Weighted cluster bounds for the spinless t–V model on the martini lattice at n = 1/2

Spinless fermions move on an infinite two-dimensional lattice with sites A, B, C and D in each cell. Each cell's bonds, with the far end's cell offset in brackets, are of two types:
  α (spokes): A–B, C–A(1,0), D–A(0,1)
  β (triangles): B–C, B–D, C–D
Each site has three bonds.

  H = Σ_bonds [−t T_ij + V q_i q_j],

with T_ij = c†_i c_j + h.c. and q_i = n_i − ½. Here t = 1 and V = 3. There are n = 1/2 fermions per site, or 2 per cell, and e is the ground-state energy per site. How well do clusters of 2 to 14 sites bound e from below?

Bounds are rounded outwards (lower ones down, upper ones up). Unless stated otherwise, gaps and percentages come from the printed numbers.

Single bonds. First write H as a sum of two-site operators h.
  α, 3 per cell (1 = A, 2 = B): h = −T_12 + 3 q_1 q_2. With N = 0 to 2 fermions the lowest levels are 0.75, −1.75 and 0.75.
  β, 3 per cell (1 = B, 2 = C): the same h as α.
The minima add, so e ≥ [3 × (−1.75) + 3 × (−1.75)]/4 = −2.6250.

Upper bounds come from trial states. Uncorrelated sites, filled at random, have energy 0. A Hartree–Fock state in a doubled cell (densities that differ by up to 0.70 on equivalent sites) gives e ≤ −1.0808. Separate strips holding 17/18 of the bonds, in matrix-product states of bond dimension 120, give e ≤ −1.1038. A gap is the distance from a lower bound to −1.1038, relative to the energy 1.1038 gained over the uncorrelated sites.

Anderson's clusters. Averaging a ground state over the lattice's symmetries keeps its energy and gives equivalent terms equal means. The equivalent sites are B ~ C ~ D. So if a cluster operator h has the same total coefficient, for each type of term, as one cell of H − μ Σ q_i, then 4e = ⟨h⟩, which is at least the lowest level λ of h over all sectors of particle number. Each bound has its own best μ, and a cluster's means refer to a mixture of the lowest states of h with the right density. The table gives the lower bound on e when each total is shared equally, and when the shares are optimized. Sites are named by position, so B10 is site B of cell (1,0).
row | sites | shape | bonds | largest sector | equal weights | optimized | gap | seconds
(a) | A00 B00 C00 | path | 1α 1β | 3 | −1.7631 | −1.7631 | 60% | <0.1
(b) | A00 B00 C00 D00 | triangle, one dangling site | 1α 3β | 6 | −1.7796 | −1.4842 | 34% | <0.1
(c) | A00 B00 C00 D00 A01 | triangle, two dangling sites | 2α 3β | 10 | −1.5007 | −1.4825 | 34% | <0.1
(d) | A00 B00 C00 D00 A01 A10 | triangle, three dangling sites | 3α 3β | 20 | −1.4810 | −1.4810 | 34% | <0.1
(e) | B00 C00 D00 A01 B01 C01 D01 | two triangles | 2α 6β | 35 | −1.3880 | −1.3161 | 19% | 0.1
(f) | A00 B00 C00 D00 A01 B01 A10 | triangle, four dangling sites | 4α 3β | 35 | −1.3638 | −1.3091 | 19% | 0.1
(g) | B01 C01 D01 B10 C10 D10 A11 B11 | two triangles, one dangling site | 3α 6β | 70 | −1.2663 | −1.2092 | 9.5% | 0.1
(h) | A01 B01 C01 D01 A02 D10 A11 B11 | triangle, five dangling sites | 5α 3β | 70 | −1.2908 | −1.2125 | 9.8% | 0.2
(i) | B01 C01 D01 B10 C10 D10 A11 B11 C11 | two triangles, two dangling sites | 3α 7β | 126 | −1.3517 | −1.2091 | 9.5% | 0.3
(j) | A01 B01 C01 D01 A10 B10 C10 D10 A11 | two triangles, two dangling sites | 4α 6β | 126 | −1.4175 | −1.3025 | 18% | 0.2
(k) | B01 C01 D01 B10 C10 D10 A11 B11 C11 D11 | three triangles | 3α 9β | 252 | −1.2698 | −1.2020 | 8.9% | 0.2
(l) | A01 B01 C01 D01 A10 B10 C10 D10 A11 B11 | two triangles, three dangling sites | 5α 6β | 252 | −1.3780 | −1.1995 | 8.7% | 0.4
(m) | B00 C00 D00 A01 B01 C01 D01 A10 B10 C10 D10 A11 | three triangles, 9-ring | 6α 9β | 924 | −1.3194 | −1.2835 | 16% | 0.4
(n) | A01 B01 C01 D01 A02 A10 B10 C10 D10 A11 B11 A20 | two triangles, five dangling sites | 7α 6β | 924 | −1.3156 | −1.1931 | 8.1% | 1
(o) | B01 C01 D01 A02 B02 C02 D02 D10 A11 B11 C11 D11 A12 B12 | three triangles, 9-ring, two dangling sites | 8α 9β | 3432 | −1.2391 | −1.1861 | 7.5% | 4
With equal weights (b), (i), (j), (k), (l), (m) and (n) each lose to some smaller cluster. Optimized, (g) with 8 sites beats every equal-weight row. At equal size, optimized (f) beats (e), (l) beats (k) and (n) beats (m) despite having fewer bonds.

Number the sites as listed, from 1. Row (b) has bonds α 12, β 23 24 34. Its optimized weights, at μ = 0, round to
  h = −3 T_12 − 3(T_23 + T_24)/2 + 9 q_1 q_2 + 7.7(q_2 q_3 + q_2 q_4)/2 + 1.3 q_3 q_4.
With 0, 1, 2, … fermions the lowest levels are about 4.50, −5.938, −5.936, −5.938, 4.50. The proved minimum gives e ≥ −5.9380/4 = −1.4845. A separate certificate, not shown, has less rounded coefficients, and its own minimum over all particle numbers gives −1.4842.

Row (c) has bonds α 12 45, β 23 24 34. Its optimized weights, at μ = 0.06, round to
  h = −3(T_12 + T_45)/2 − 1.51(T_23 + T_34)/2 − 1.49 T_24 + 9(q_1 q_2 + q_4 q_5)/2 + 5.22(q_2 q_3 + q_3 q_4)/2 + 3.78 q_2 q_4 − 0.06(q_1 + q_5)/2 − 0.18(q_2 + q_4)/2.
The levels are about 4.62, −3.05, −5.933, −5.927, −2.91, 4.38. The proved minimum gives e ≥ −5.9332/4 = −1.4833. A separate certificate with less rounded coefficients gives −1.4825.

Row (g) has bonds α 27 67 78, β 12 13 23 45 46 56. In its certificate, at μ = 1.02, h is the sum over rows of the coefficient times the average of the operators.
operators | equal share | mean at equal shares (uncertified) | optimized coefficient, rounded
T_ij on α bonds, total −3:
  T_27, T_67 | 2/3 | 0.43 | −2.11
  T_78 | 1/3 | 0.49 | −0.89
T_ij on β bonds, total −3:
  T_12, T_23, T_46, T_56 | 2/3 | 0.24 | −2.46
  T_13, T_45 | 1/3 | 0.93 | −0.54
q_i q_j on α bonds, total 9:
  q_2 q_7, q_6 q_7 | 2/3 | −0.17 | 7.27
  q_7 q_8 | 1/3 | −0.19 | 1.73
q_i q_j on β bonds, total 9:
  q_1 q_2, q_2 q_3, q_4 q_6, q_5 q_6 | 2/3 | −0.02 | 5.92
  q_1 q_3, q_4 q_5 | 1/3 | −0.21 | 3.08
q_i on B, C and D, total −3.06:
  q_1, q_3, q_4, q_5 | 4/7 | −0.04 | −1.32
  q_2, q_6 | 2/7 | 0.04 | −1.46
  q_8 | 1/7 | 0.004 | −0.28
The terms that leave no choice add −1.02 q_7.
The levels are about 6.54, −0.05, −3.13, −4.837, −4.837, −4.837, −4.22, −2.32, 2.46. The proved minimum gives e ≥ −4.8375/4 ≥ −1.2094. A separate certificate with less rounded coefficients gives −1.2092. Equal weights let ⟨T_13⟩ exceed ⟨T_12⟩ by 0.69, and the optimum brings both to about 0.47.

Reweighting (g) gains 0.0571, or 35% of its gap at equal weights. By the unrounded bounds of separate runs, reweighting only T_ij gives 53% of that gain, only q_i q_j gives 49% and only q_i gives 8%. Reweighting all but T_ij gives 69%, all but q_i q_j gives 95% and all but q_i gives 72%.

The gap 0.1054 of (g) splits among the terms of H by the difference of their uncertified means:
term | coefficient per site | mean in the bound | in the best trial state | part of the gap
T_ij on α bonds | −0.75 | 0.4771 | 0.4283 | 0.0366
T_ij on β bonds | −0.75 | 0.4675 | 0.4717 | −0.0032
q_i q_j on α bonds | 2.25 | −0.1432 | −0.1130 | 0.0680
q_i q_j on β bonds | 2.25 | −0.0794 | −0.0776 | 0.0041
These approximate parts add up to 0.1055.

Result: −1.1861 ≤ e ≤ −1.1038, a gap of 7.5%. The lower bound comes from row (o), by a separate certificate that is not shown. The best mean-field energy found, −1.0808, is too high by 0.0230 to 0.1053.